# A lower bound that keeps the on-site repulsion, by freezing one spin at a time: the out-of-plane π electrons of the radical C#C[NH] with its C2–N bond stretched to 1.65 Å

The radical C₂H₂N (SMILES C#C[NH], with its heavy atoms numbered from the left), with its C2–N bond stretched from 1.25 to 1.65 Å. Bond lengths in Å: C1–C2 1.24. We keep 3 electrons in 3 atom-centred combinations of ROHF/6-31G* orbitals of the doublet, and freeze the other 18. They are 1 = p(C1), 2 = p(C2), 3 = p(N). Only the Coulomb integrals (pp|qq) are kept, and the mean field of the others is included in h.

H = Σ h_pq E_pq + ½ Σ (pq|rs) (E_pq E_rs − δ_qr E_ps), where E_pq = a†_p↑ a_q↑ + a†_p↓ a_q↓. It is defined by these rounded integrals, in units of 10 millihartree, with h_pq = h_qp and (pq|rs) = (qp|rs) = (rs|pq). Any others are zero.
h11 = −89, h22 = −102, h33 = −101, h12 = −17, h13 = 3, h23 = −9
(11|11) = 62, (11|22) = 35, (11|33) = 18, (22|22) = 63, (22|33) = 29, (33|33) = 70

Proved bounds are rounded outwards, gaps and percentages come from the printed bounds, and a number after “at most” is rounded up. Means, estimates and other approximate numbers below are rounded one at a time, so a list of them can miss its exact total in the last digit, and one that shows as zero may just be small.

The aim is to bound the lowest energy E of 3 electrons from below, by an argument whose matrices have only one row for each orbital. Write n1 = E_11, T12 = E_12 + E_21 and so on, and |A|² = A†A.

## A trial state

For an upper bound use a Gutzwiller state ψ. Start from the determinant with these molecular orbitals, given as unnormalized combinations of orbitals 1 to 3:
two electrons in (5, 4, 3)
one up electron in (−5, −1, 10)
Expand it in occupations of the original orbitals, and multiply each term by g_p for every doubly occupied p, with g = (0.5, 1, 0.3).
Summing exactly over its 9 determinants gives, for the occupations and the main hops,
⟨n1⟩ ≈ 0.98, ⟨n2⟩ ≈ 1.02, ⟨n3⟩ ≈ 1.00, ⟨T12⟩ ≈ 1.80, ⟨T23⟩ ≈ 0.54
The one-electron part of H has the mean −327.66 and the repulsion 92.90, both rounded up, so E ≤ −234.76.

## Dropping the fluctuations

Measure the charges from round values near their means, δn = n − (1, 1, 1), and let W = ½ Σ (pp|qq) δn_p δn_q, summed over all p and q. Then
H − W = −179.5 − 5 n1 − 6.5 n2 − 19 n3 − 17 T12 + 3 T13 − 9 T23
Call the matrix of this one-electron operator F. Its eigenvalues, rounded down and checked exactly, are −26.35, −17.63 and 13.47. The Coulomb matrix (pp|qq) is positive definite, so dropping W and filling the lowest levels gives Onsager's bound, E ≥ −179.5 − 2·26.35 − 17.63 = −249.83.

That is about 15.07 below the upper bound, and ⟨W⟩ in ψ accounts for 10.69 of it, because hopping keeps the charges fluctuating:
⟨δn1²⟩ ≈ 0.32, ⟨δn2²⟩ ≈ 0.35, ⟨δn3²⟩ ≈ 0.05

## How much on-site repulsion can be kept

The next argument can handle on-site terms ½ u_p δn_p², so take as much of them out of W as leaves the rest a sum of squares. Then Σ u_p c_p² can't exceed Σ (pp|qq) c_p c_q for any charges c that add up to zero. The tightest limits from moving one charge between two orbitals, along with the tightest for each orbital, are
u1 + u2 ≤ 55, u2 + u3 ≤ 75
W is smallest on a pattern of charges near c = (−2, 3, −1), which gives the limit 4 u1 + 9 u2 + u3 ≤ 363.
Each unit of u_p gains about ½ ⟨δn_p²⟩, and the estimates here use unrounded values. Equal values can go up to about 25.8, for an estimated gain of 9.4. By this estimate, it is better to spend where the fluctuation is largest for its coefficient in these limits. Within the limits from every possible c, we maximize a weighted sum of the √(u_p + ū), where ū is the limit for equal values. We try weighting by the fluctuations, and then by how fast each u_p raises the next argument's bound, and keep the u with the higher bound. Tuning numerically gives
u = (35, 18, 51), with an estimated gain of 10.2.
The δn add up to zero, so eliminate δn3 from W′ = W − ½ Σ u_p δn_p² and complete the square in each of the others in turn. The weights are about 5.0 and 0.55, both positive, so W′ ≥ 0, and dropping it leaves a Hubbard model.

## Freezing one spin at a time

Let z_p = n_p − 1 and s_pσ = 2 a†_pσ a_pσ − 1, which is ±1. Then ½ u_p z_p² = Δ_p (1 + s_p↑ s_p↓), with Δ = u/4. Following Langer and Mattis, give half of this interaction to each spin. The up electrons then move in a potential ±Δ_p that the down electrons set:
K↑ = Σ M_pq (a†_p↑ a_q↑ − ½ δ_pq), with M_pq = f_pq + δ_pq Δ_p s_p↓,
and likewise for K↓. Off the diagonal, f = F. On it, f_pp = F_pp − u_p z̄_p − μ − v_p, where z̄ = z − δn is roughly the mean of z, and μ is a chemical potential, which is tuned, and usually puts zero between the filled and empty eigenvalues of f, or near a half-filled one. The terms v_p z_p are held back to cancel ones that the squares will produce, so v is adjusted to match those, both before and after the squares are rounded. Take
Δ = (8.75, 4.5, 12.75)
z̄ = (0, 0, 0)
μ = −14
v = (0.8, 0.1, −2.7)
Then f has the diagonal (8.2, 7.4, −2.3). The constant gains tr F + Σ Δ + ½ Σ u z̄² + μ Σ z, and becomes −179.5 − 30.5 + 26 = −184. So
H ≥ K↑ + K↓ − 184 + 0.8 z1 + 0.1 z2 − 2.7 z3

For two vectors χ and φ, let C = Σ χ_p a_p↑ and B = Σ (Mφ)_p a_p↑. The s_p↓ commute with every a_q↑, so B†B + BB† is just |Mφ|², and the terms with six fermion operators cancel between these two squares:
|wC + B|² + |wC† − B†|² = w² |χ|² + |Mφ|² + w ([C†, B] + [B†, C])
If the χ and φ run over dual bases, the commutators add up to 4K↑. Since s² = 1, |Mφ|² = φ·Qφ + 2 Σ Δ_p φ_p (fφ)_p s_p↓, where Q = f² + Δ². So, dividing by 4w and adding the two spins,
K↑ + K↓ ≥ −Σ (w |χ|² + φ·Qφ/w)/2 − Σ r_p z_p, with r_p = Δ_p Σ φ_p (fφ)_p/w,
where the unlabelled sums run over the basis, and each member has its own w > 0. Call the first sum the cost. The lower triangle of Q, rounded, is
1: 442
2: −292, 445
3: 171, −97, 258

## Choosing the basis

The simplest choice makes χ = φ each orbital in turn, with w = √Q_pp. The cost is then about 21.0 + 21.1 + 16.1 = 58.2, which would give about −242.2 if the terms in z still cancelled. That wastes the off-diagonal part of Q. Replacing the basis vector φ⁽ᵏ⁾ by φ⁽ᵏ⁾ − x φ⁽ʲ⁾, and χ⁽ʲ⁾ by χ⁽ʲ⁾ + x χ⁽ᵏ⁾, keeps the bases dual. To second order it is best at x = Q_jk/(w_j (w_j + w_k)), where it gains Q_jk²/(2 w_j w_k (w_j + w_k)). These are the pairs with a Q_jk that is not rounded to zero, or the twelve largest if there are more, worked out from the unrounded Q.

| j, k | x | estimated gain |
| --- | --- | --- |
| 1, 2 | −0.33 | 2.29 |
| 1, 3 | 0.22 | 1.16 |
| 2, 3 | −0.12 | 0.37 |

No basis can bring the cost below the trace of √Q, which is about 54.2. That is reached when Σ w χχᵀ = √Q, so take the χ from completing squares in √Q, which to first order gives the x above. We choose the basis before the last adjustment of v, and so with a Q slightly different from the one shown. The dual vectors φ form a triangular matrix. Round it to one decimal, move entries below its diagonal by 0.1 where that lowers the cost, and drop those that gain almost nothing. The χ are then the exact duals of the φ, and are shown rounded. Each w is near √(φ·Qφ/|χ|²), and each cost (w |χ|² + φ·Qφ/w)/2 is rounded up.

| φ | χ | φ·Qφ | w | cost |
| --- | --- | --- | --- | --- |
| (1, 0, 0) | (1, −0.4, 0.2) | 441.8 | 19 | 23.03 |
| (0.4, 1, 0) | (0, 1, 0) | 282 | 17 | 16.8 |
| (−0.2, 0, 1) | (0, 0, 1) | 207.24 | 14 | 14.41 |

They give r ≈ (0.78, 0.16, −2.64). Since |z_p| ≤ 1, what is left of Σ (v_p − r_p) z_p is at least −0.14. Hence
E ≥ −184 − 23.03 − 16.8 − 14.41 − 0.14 = −238.38
which closes 76% of the gap between Onsager's bound and the upper bound.

## Where the slack is

The lower bound is at most 3.62 below the upper bound. Evaluating each nonnegative part in ψ shows where that slack lies.

| part | slack |
| --- | --- |
| W′, the repulsion that was dropped | 0.50 |
| the squares of the first row | 0.53 |
| the squares of the second row | 0.96 |
| the squares of the third row | 1.47 |
| rounding, and the leftover terms in z | 0.16 |

## Result

So −238.38 ≤ E ≤ −234.76 is proved for this Hamiltonian. The window is 3.62 wide (about 36 millihartree). Diagonalizing in floating point gives E ≈ −234.85, which isn't part of the proof.

# The same method for H₈⁻ on a triangular lattice with spacing 1.15 Å

H₈⁻, on the sites (0,2), (1,1), (2,0), (2,1), (3,1), (4,1), (5,0), (5,1) of a triangular lattice (axes at 60°) with spacing 1.15 Å. We keep all 9 electrons, in 8 atom-centred combinations of ROHF/6-31G orbitals of the doublet. They are 1 = s(H1), 2 = s(H2), 3 = s(H3), 4 = s(H4), 5 = s(H5), 6 = s(H6), 7 = s(H7), 8 = s(H8). Only the Coulomb integrals (pp|qq) are kept, and the mean field of the others is included in h.

H = Σ h_pq E_pq + ½ Σ (pq|rs) (E_pq E_rs − δ_qr E_ps), where E_pq = a†_p↑ a_q↑ + a†_p↓ a_q↓. It is defined by these rounded integrals, in millihartree, with h_pq = h_qp and (pq|rs) = (qp|rs) = (rs|pq). Any others are zero.
h11 = −1831, h22 = −2291, h33 = −2181, h44 = −2500, h55 = −2393, h66 = −2345, h77 = −2023, h88 = −1934, h12 = −214, h13 = 66, h14 = −7, h15 = −3, h16 = −2, h17 = −1, h18 = 5, h23 = −188, h24 = −193, h25 = 59, h26 = −16, h27 = 4, h28 = −3, h34 = −158, h36 = 5, h37 = −9, h45 = −238, h46 = 49, h47 = 5, h48 = −15, h56 = −236, h57 = −11, h58 = 66, h67 = −149, h68 = −201, h78 = −121
(11|11) = 661, (11|22) = 395, (11|33) = 216, (11|44) = 253, (11|55) = 169, (11|66) = 126, (11|77) = 103, (11|88) = 98, (22|22) = 831, (22|33) = 391, (22|44) = 411, (22|55) = 224, (22|66) = 151, (22|77) = 125, (22|88) = 112, (33|33) = 718, (33|44) = 387, (33|55) = 253, (33|66) = 170, (33|77) = 153, (33|88) = 124, (44|44) = 844, (44|55) = 422, (44|66) = 229, (44|77) = 169, (44|88) = 150, (55|55) = 762, (55|66) = 418, (55|77) = 249, (55|88) = 221, (66|66) = 827, (66|77) = 367, (66|88) = 388, (77|77) = 603, (77|88) = 348, (88|88) = 652

The aim is to bound the lowest energy E of 9 electrons from below, by an argument whose matrices have only one row for each orbital.

## A trial state

For an upper bound use a Gutzwiller state ψ. Start from the determinant with these molecular orbitals, given as unnormalized combinations of orbitals 1 to 8:
two electrons in each of (0, 1, 2, −7, −1, 33, 50, 49), (−4, 27, 50, 27, −3, −6, 2, 4), (−1, −4, −6, 26, 50, 24, −2, −9) and (50, 25, −10, 2, −1, 2, −1, 0)
one up electron in (1, −1, 0, 0, 0, −12, 50, −42)
Expand it in occupations of the original orbitals, and multiply each term by g_p for every doubly occupied p, with g = (0.6, 0.85, 0.65, 0.75, 0.8, 0.8, 0.6, 0.65).
Summing exactly over its 3920 determinants gives, for the occupations and the main hops,
⟨n1⟩ ≈ 1.36, ⟨n2⟩ ≈ 0.97, ⟨n3⟩ ≈ 1.23, ⟨n4⟩ ≈ 0.81, ⟨n5⟩ ≈ 1.27, ⟨n6⟩ ≈ 0.86, ⟨n7⟩ ≈ 1.27, ⟨n8⟩ ≈ 1.22, ⟨T12⟩ ≈ 1.49, ⟨T13⟩ ≈ −0.95, ⟨T23⟩ ≈ 0.89, ⟨T24⟩ ≈ 0.74, ⟨T25⟩ ≈ −0.35, ⟨T34⟩ ≈ 1.13, ⟨T45⟩ ≈ 1.24, ⟨T46⟩ ≈ 0.25, ⟨T56⟩ ≈ 1.16, ⟨T58⟩ ≈ −0.55, ⟨T67⟩ ≈ 0.77, ⟨T68⟩ ≈ 1.18, ⟨T78⟩ ≈ 0.56
The one-electron part of H has the mean −21326.0 and the repulsion 9317.2, both rounded up, so E ≤ −12008.8.

## Dropping the fluctuations

Measure the charges from round values near their means, δn = n − (1.4, 1, 1.2, 0.8, 1.3, 0.8, 1.3, 1.2), and let W = ½ Σ (pp|qq) δn_p δn_q, summed over all p and q. Then
H − W = −11993.935 + 192.5 n1 + 184.4 n2 + 137.2 n3 + 114.3 n4 + 241.7 n5 + 103.8 n6 + 82.3 n7 + 90.5 n8 − 214 T12 + 66 T13 − 7 T14 − 3 T15 − 2 T16 − T17 + 5 T18 − 188 T23 − 193 T24 + 59 T25 − 16 T26 + 4 T27 − 3 T28 − 158 T34 + 5 T36 − 9 T37 − 238 T45 + 49 T46 + 5 T47 − 15 T48 − 236 T56 − 11 T57 + 66 T58 − 149 T67 − 201 T68 − 121 T78
Its eigenvalues, rounded down and checked exactly, are −276.1, −237.3, −2.7, 87.6, 197.5, 261, 476.6 and 639.7. The Coulomb matrix (pp|qq) is positive definite, so dropping W and filling the lowest levels gives Onsager's bound, E ≥ −11993.935 − 2·276.1 − 2·237.3 − 2·2.7 + 2·87.6 + 197.5 = −12653.435.

That is about 644.6 below the upper bound, and ⟨W⟩ in ψ accounts for 570.7 of it, because hopping keeps the charges fluctuating:
⟨δn1²⟩ ≈ 0.33, ⟨δn2²⟩ ≈ 0.42, ⟨δn3²⟩ ≈ 0.37, ⟨δn4²⟩ ≈ 0.40, ⟨δn5²⟩ ≈ 0.40, ⟨δn6²⟩ ≈ 0.42, ⟨δn7²⟩ ≈ 0.23, ⟨δn8²⟩ ≈ 0.33

## How much on-site repulsion can be kept

The next argument can handle on-site terms ½ u_p δn_p², so take as much of them out of W as leaves the rest a sum of squares. Then Σ u_p c_p² can't exceed Σ (pp|qq) c_p c_q for any charges c that add up to zero. The tightest limits from moving one charge between two orbitals, along with the tightest for each orbital, are
u1 + u2 ≤ 702, u2 + u3 ≤ 767, u4 + u5 ≤ 762, u5 + u6 ≤ 753, u6 + u7 ≤ 696, u6 + u8 ≤ 703, u7 + u8 ≤ 559
W is smallest on a pattern of charges near c = (−1, 2, 0, −3, 4, −3, −3, 4), which gives the limit u1 + 4 u2 + 9 u4 + 16 u5 + 9 u6 + 9 u7 + 16 u8 ≤ 16825.
Equal values can go up to about 262, for an estimated gain of 378. Tuning numerically gives
u = (340, 252, 380, 304, 212, 288, 256, 248), with an estimated gain of 411.
With these values, the rest of W is smallest on a pattern of charges near c = (1, −2, 2, 0, −1, 1, −1, 0), which gives the limit u1 + 4 u2 + 4 u3 + u5 + u6 + u7 ≤ 3689.
The δn add up to zero, so eliminate δn8 from W′ = W − ½ Σ u_p δn_p² and complete the square in each of the others in turn. The weights are about 265, 52, 32, 41, 65, 6.1 and 4.5, all positive, so W′ ≥ 0, and dropping it leaves a Hubbard model.

## Freezing one spin at a time

Take
Δ = (85, 63, 95, 76, 53, 72, 64, 62)
z̄ = (0.4, 0, 0.2, −0.2, 0.3, −0.2, 0.3, 0.2)
μ = 172
v = (−34.5, 4.4, −18.8, 7.1, −11.9, 7.4, −25.5, −21.1)
Then f has the diagonal (−81, 8, −92, −4, 18, −18, −141, −110). The constant gains tr F + Σ Δ + ½ Σ u z̄² + μ Σ z, and becomes −11993.935 + 1146.7 + 570 + 72.66 + 172 = −10032.575. So
H ≥ K↑ + K↓ − 10032.575 − 34.5 z1 + 4.4 z2 − 18.8 z3 + 7.1 z4 − 11.9 z5 + 7.4 z6 − 25.5 z7 − 21.1 z8

The lower triangle of Q, rounded, is
1: 64026
2: 4401, 126184
3: 29919, 32046, 82259
4: 32005, 15669, 51190, 127349
5: −9958, 51644, 25233, −27307, 123440
6: 3461, −23726, −4075, 59672, −24227, 126492
7: −1537, 2507, −256, −2936, 27580, 50746, 61063
8: 117, 8757, 3348, −23908, 46073, 27484, 59502, 75601

## Choosing the basis

The simplest choice makes χ = φ each orbital in turn, with w = √Q_pp. The cost is then about 253 + 355 + 287 + 357 + 351 + 356 + 247 + 275 = 2481, which would give about −12514 if the terms in z still cancelled. That wastes the off-diagonal part of Q. These are the pairs with a Q_jk that is not rounded to zero, or the twelve largest if there are more, worked out from the unrounded Q.

| j, k | x | estimated gain |
| --- | --- | --- |
| 1, 3 | 0.22 | 11.4 |
| 1, 4 | 0.21 | 9.3 |
| 2, 3 | 0.14 | 7.8 |
| 2, 5 | 0.21 | 15.1 |
| 3, 4 | 0.28 | 19.9 |
| 4, 5 | −0.11 | 4.2 |
| 4, 6 | 0.23 | 19.7 |
| 5, 7 | 0.13 | 7.3 |
| 5, 8 | 0.21 | 17.5 |
| 6, 7 | 0.24 | 24.3 |
| 6, 8 | 0.12 | 6.1 |
| 7, 8 | 0.46 | 49.9 |

No basis can bring the cost below the trace of √Q, which is about 2218. That is reached when Σ w χχᵀ = √Q, so take the χ from completing squares in √Q, which to first order gives the x above.

| φ | χ | φ·Qφ | w | cost |
| --- | --- | --- | --- | --- |
| (1, 0, 0, 0, 0, 0, 0, 0) | (1, 0, 0.2, 0.16, −0.092, 0.024, 0.059, 0.03) | 64026 | 244 | 262.9 |
| (0, 1, 0, 0, 0, 0, 0, 0) | (0, 1, 0.1, 0.03, 0.214, −0.108, −0.006, 0.025) | 126184 | 344 | 367.3 |
| (−0.2, −0.1, 1, 0, 0, 0, 0, 0) | (0, 0, 1, 0.3, 0.14, −0.08, −0.06, 0.05) | 67881 | 246 | 276 |
| (−0.1, 0, −0.3, 1, 0, 0, 0, 0) | (0, 0, 0, 1, −0.2, 0.4, −0.08, −0.17) | 100073 | 285 | 351.6 |
| (0.1, −0.2, −0.2, 0.2, 1, 0, 0, 0) | (0, 0, 0, 0, 1, 0, 0.2, 0.22) | 90969 | 289 | 314.7 |
| (0, 0.1, 0.2, −0.4, 0, 1, 0, 0) | (0, 0, 0, 0, 0, 1, 0.4, 0.24) | 89145 | 271 | 329.5 |
| (−0.1, 0, 0, 0.2, −0.2, −0.4, 1, 0) | (0, 0, 0, 0, 0, 0, 1, 0.6) | 26837 | 140 | 191.1 |
| (0, 0, −0.1, 0.1, −0.1, 0, −0.6, 1) | (0, 0, 0, 0, 0, 0, 0, 1) | 18504 | 136 | 136.1 |

They give r ≈ (−34.75, 4.25, −19.45, 7.65, −11.94, 7.25, −26.13, −20.74). Since |z_p| ≤ 1, what is left of Σ (v_p − r_p) z_p is at least −2.8. Hence
E ≥ −10032.575 − 262.9 − 367.3 − 276 − 351.6 − 314.7 − 329.5 − 191.1 − 136.1 − 2.8 = −12264.575
which closes 60% of the gap between Onsager's bound and the upper bound.

## Where the slack is

The lower bound is at most 255.8 below the upper bound.

| part | slack |
| --- | --- |
| W′, the repulsion that was dropped | 159.6 |
| the squares of the first row | 5.3 |
| the squares of the second row | 8.1 |
| the squares of the third row | 13.9 |
| the squares of the fourth row | 8.9 |
| the squares of the fifth row | 8.5 |
| the squares of the sixth row | 8.5 |
| the squares of the seventh row | 21.3 |
| the squares of the eighth row | 18.0 |
| rounding, and the leftover terms in z | 3.6 |
| rounding of the total and of the rows above | 0.1 |

## Result

So, rounding outwards, −12264.6 ≤ E ≤ −12008.8 is proved for this Hamiltonian. The window is 255.8 millihartree wide. Diagonalizing in floating point gives E ≈ −12020.2, which isn't part of the proof.

# The same method for H₈⁻ on a triangular lattice with spacing 2.10 Å

H₈⁻, on the sites (0,2), (1,1), (2,0), (2,1), (3,1), (4,1), (5,0), (5,1) of a triangular lattice (axes at 60°) with spacing 2.10 Å. We keep all 9 electrons, in 8 atom-centred combinations of ROHF/6-31G orbitals of the doublet. They are 1 = s(H1), 2 = s(H2), 3 = s(H3), 4 = s(H4), 5 = s(H5), 6 = s(H6), 7 = s(H7), 8 = s(H8). Only the Coulomb integrals (pp|qq) are kept, and the mean field of the others is included in h.

H = Σ h_pq E_pq + ½ Σ (pq|rs) (E_pq E_rs − δ_qr E_ps), where E_pq = a†_p↑ a_q↑ + a†_p↓ a_q↓. It is defined by these rounded integrals, in millihartree, with h_pq = h_qp and (pq|rs) = (qp|rs) = (rs|pq). Any others are zero.
h11 = −1311, h22 = −1599, h33 = −1530, h44 = −1710, h55 = −1649, h66 = −1630, h77 = −1438, h88 = −1400, h12 = −63, h13 = 18, h14 = 5, h15 = −2, h16 = −1, h18 = 2, h23 = −57, h24 = −53, h25 = 11, h28 = −2, h34 = −56, h35 = 9, h36 = 2, h38 = −5, h45 = −62, h46 = 7, h47 = −1, h48 = 3, h56 = −62, h57 = 2, h58 = 15, h67 = −47, h68 = −59, h78 = −46
(11|11) = 601, (11|22) = 257, (11|33) = 129, (11|44) = 146, (11|55) = 96, (11|66) = 70, (11|77) = 58, (11|88) = 55, (22|22) = 650, (22|33) = 248, (22|44) = 247, (22|55) = 126, (22|66) = 84, (22|77) = 70, (22|88) = 63, (33|33) = 617, (33|44) = 250, (33|55) = 147, (33|66) = 96, (33|77) = 84, (33|88) = 71, (44|44) = 656, (44|55) = 254, (44|66) = 127, (44|77) = 95, (44|88) = 85, (55|55) = 610, (55|66) = 250, (55|77) = 145, (55|88) = 128, (66|66) = 652, (66|77) = 244, (66|88) = 254, (77|77) = 630, (77|88) = 243, (88|88) = 611

The aim is to bound the lowest energy E of 9 electrons from below, by an argument whose matrices have only one row for each orbital.

## A trial state

For an upper bound use a Gutzwiller state ψ. Start from the determinant with these molecular orbitals, given as unnormalized combinations of orbitals 1 to 8:
two electrons in each of (0, 0, 1, −3, −1, 14, 22, 25), (−5, 19, 50, 26, −2, −5, 0, 3), (0, −1, −4, 13, 25, 9, 1, −4) and (50, 24, −6, 0, 0, 1, 0, 0)
one up electron in (0, 0, 0, 1, −4, −13, 50, −37)
Expand it in occupations of the original orbitals, and multiply each term by g_p for every doubly occupied p, with g = (0.25, 0.5, 0.3, 0.45, 0.4, 0.45, 0.15, 0.25).
Summing exactly over its 3864 determinants gives, for the occupations and the main hops,
⟨n1⟩ ≈ 1.17, ⟨n2⟩ ≈ 1.06, ⟨n3⟩ ≈ 1.23, ⟨n4⟩ ≈ 1.05, ⟨n5⟩ ≈ 1.28, ⟨n6⟩ ≈ 1.02, ⟨n7⟩ ≈ 1.04, ⟨n8⟩ ≈ 1.14, ⟨T12⟩ ≈ 1.22, ⟨T23⟩ ≈ 0.58, ⟨T24⟩ ≈ 0.46, ⟨T34⟩ ≈ 0.96, ⟨T45⟩ ≈ 1.10, ⟨T56⟩ ≈ 0.73, ⟨T67⟩ ≈ 0.38, ⟨T68⟩ ≈ 1.11, ⟨T78⟩ ≈ 0.18
The one-electron part of H has the mean −14210.94 and the repulsion 5898.04, both rounded up, so E ≤ −8312.9.

## Dropping the fluctuations

Measure the charges from round values near their means, δn = n − (1.2, 1.1, 1.2, 1.1, 1.3, 1, 1, 1.1), and let W = ½ Σ (pp|qq) δn_p δn_q, summed over all p and q. Then
H − W = −8405.465 + 21.1 n1 + 55.8 n2 + 53.7 n3 + 76.2 n4 + 84.4 n5 − 24.3 n6 − 71.3 n7 − 56 n8 − 63 T12 + 18 T13 + 5 T14 − 2 T15 − T16 + 2 T18 − 57 T23 − 53 T24 + 11 T25 − 2 T28 − 56 T34 + 9 T35 + 2 T36 − 5 T38 − 62 T45 + 7 T46 − T47 + 3 T48 − 62 T56 + 2 T57 + 15 T58 − 47 T67 − 59 T68 − 46 T78
Its eigenvalues, rounded down and checked exactly, are −155.3, −61.7, −23.9, −17.5, −1.5, 78.6, 139.5 and 181. The Coulomb matrix (pp|qq) is positive definite, so dropping W and filling the lowest levels gives Onsager's bound, E ≥ −8405.465 − 2·155.3 − 2·61.7 − 2·23.9 − 2·17.5 − 1.5 = −8923.765.

That is about 610.9 below the upper bound, and ⟨W⟩ in ψ accounts for 341.3 of it, because hopping keeps the charges fluctuating:
⟨δn1²⟩ ≈ 0.18, ⟨δn2²⟩ ≈ 0.22, ⟨δn3²⟩ ≈ 0.24, ⟨δn4²⟩ ≈ 0.26, ⟨δn5²⟩ ≈ 0.27, ⟨δn6²⟩ ≈ 0.20, ⟨δn7²⟩ ≈ 0.05, ⟨δn8²⟩ ≈ 0.18

## How much on-site repulsion can be kept

The next argument can handle on-site terms ½ u_p δn_p², so take as much of them out of W as leaves the rest a sum of squares. Then Σ u_p c_p² can't exceed Σ (pp|qq) c_p c_q for any charges c that add up to zero. The tightest limits from moving one charge between two orbitals, along with the tightest for each orbital, are
u1 + u2 ≤ 737, u2 + u3 ≤ 771, u3 + u4 ≤ 773, u4 + u5 ≤ 758, u5 + u6 ≤ 762, u6 + u8 ≤ 755, u7 + u8 ≤ 755
W is smallest on a pattern of charges near c = (−1, 2, 0, −3, 4, −3, 0, 1), which gives the limit u1 + 4 u2 + 9 u4 + 16 u5 + 9 u6 + u8 ≤ 12210.
Equal values can go up to about 304, for an estimated gain of 244. Tuning numerically gives
u = (308, 316, 380, 324, 268, 312, 400, 332), with an estimated gain of 258.
With these values, the rest of W is smallest on a pattern of charges near c = (−1, 2, −1, −1, 1, −1, 1, 0), which gives the limit u1 + 4 u2 + u3 + u4 + u5 + u6 + u7 ≤ 3276.
The δn add up to zero, so eliminate δn8 from W′ = W − ½ Σ u_p δn_p² and complete the square in each of the others in turn. The weights are about 231, 54, 14, 26, 42, 2.0 and 2.1, all positive, so W′ ≥ 0, and dropping it leaves a Hubbard model.

## Freezing one spin at a time

Take
Δ = (77, 79, 95, 81, 67, 78, 100, 83)
z̄ = (0.2, 0.1, 0.2, 0.1, 0.3, 0, 0, 0.1)
μ = 25
v = (−28.5, 1.2, −17.3, 6.8, −9, −10.3, −36.3, −39.2)
Then f has the diagonal (−37, −2, −30, 12, −12, −39, −60, −75). The constant gains tr F + Σ Δ + ½ Σ u z̄² + μ Σ z, and becomes −8405.465 + 139.6 + 660 + 30.68 + 25 = −7550.185. So
H ≥ K↑ + K↓ − 7550.185 − 28.5 z1 + 1.2 z2 − 17.3 z3 + 6.8 z4 − 9 z5 − 10.3 z6 − 36.3 z7 − 39.2 z8

The lower triangle of Q, rounded, is
1: 11625
2: 1140, 16397
3: 2075, 3767, 16744
4: 2329, 1659, 3560, 16578
5: −651, 2715, 2232, −1488, 12756
6: 153, −986, −811, 3408, 1769, 17193
7: −54, 167, 210, −543, 2142, 7236, 17930
8: −144, 319, 524, −1090, 2004, 7967, 9010, 18378

## Choosing the basis

The simplest choice makes χ = φ each orbital in turn, with w = √Q_pp. The cost is then about 108 + 128 + 129 + 129 + 113 + 131 + 134 + 136 = 1008, which would give about −8558 if the terms in z still cancelled. That wastes the off-diagonal part of Q. These are the pairs with a Q_jk that is not rounded to zero, or the twelve largest if there are more, worked out from the unrounded Q.

| j, k | x | estimated gain |
| --- | --- | --- |
| 1, 3 | 0.08 | 0.7 |
| 1, 4 | 0.09 | 0.8 |
| 2, 3 | 0.11 | 1.7 |
| 2, 5 | 0.09 | 1.1 |
| 3, 4 | 0.11 | 1.5 |
| 3, 5 | 0.07 | 0.7 |
| 4, 6 | 0.10 | 1.3 |
| 5, 7 | 0.08 | 0.6 |
| 5, 8 | 0.07 | 0.5 |
| 6, 7 | 0.21 | 5.6 |
| 6, 8 | 0.23 | 6.7 |
| 7, 8 | 0.25 | 8.3 |

No basis can bring the cost below the trace of √Q, which is about 978. That is reached when Σ w χχᵀ = √Q, so take the χ from completing squares in √Q, which to first order gives the x above.

| φ | χ | φ·Qφ | w | cost |
| --- | --- | --- | --- | --- |
| (1, 0, 0, 0, 0, 0, 0, 0) | (1, 0, 0.1, 0.11, 0, 0.01, 0, −0.01) | 11625 | 107 | 109.1 |
| (0, 1, 0, 0, 0, 0, 0, 0) | (0, 1, 0.1, 0.01, 0.11, 0.01, 0, 0) | 16397 | 127 | 129.5 |
| (−0.1, −0.1, 1, 0, 0, 0, 0, 0) | (0, 0, 1, 0.1, 0.09, 0.02, 0, −0.01) | 15879 | 125 | 127.2 |
| (−0.1, 0, −0.1, 1, 0, 0, 0, 0) | (0, 0, 0, 1, −0.1, 0.09, 0.02, −0.08) | 15725 | 124 | 127 |
| (0, −0.1, −0.1, 0.1, 1, 0, 0, 0) | (0, 0, 0, 0, 1, 0.1, 0.02, 0.02) | 11937 | 109 | 109.9 |
| (0, 0, 0, −0.1, −0.1, 1, 0, 0) | (0, 0, 0, 0, 0, 1, 0.2, 0.24) | 16421 | 122 | 134.3 |
| (0, 0, 0, 0, 0, −0.2, 1, 0) | (0, 0, 0, 0, 0, 0, 1, 0.2) | 15723 | 123 | 127.9 |
| (0, 0, 0, 0.1, 0, −0.2, −0.2, 1) | (0, 0, 0, 0, 0, 0, 0, 1) | 13404 | 116 | 115.8 |

They give r ≈ (−28.8, 1.1, −16.7, 6.9, −9.4, −10.9, −36.9, −38.4). Since |z_p| ≤ 1, what is left of Σ (v_p − r_p) z_p is at least −3.5. Hence
E ≥ −7550.185 − 109.1 − 129.5 − 127.2 − 127 − 109.9 − 134.3 − 127.9 − 115.8 − 3.5 = −8534.385
which closes 64% of the gap between Onsager's bound and the upper bound.

## Where the slack is

The lower bound is at most 221.5 below the upper bound.

| part | slack |
| --- | --- |
| W′, the repulsion that was dropped | 83.0 |
| the squares of the first row | 7.3 |
| the squares of the second row | 14.1 |
| the squares of the third row | 23.2 |
| the squares of the fourth row | 14.1 |
| the squares of the fifth row | 24.0 |
| the squares of the sixth row | 15.1 |
| the squares of the seventh row | 19.3 |
| the squares of the eighth row | 17.6 |
| rounding, and the leftover terms in z | 3.8 |

## Result

So, rounding outwards, −8534.4 ≤ E ≤ −8312.9 is proved for this Hamiltonian. The window is 221.5 millihartree wide. Diagonalizing in floating point gives E ≈ −8322.3, which isn't part of the proof.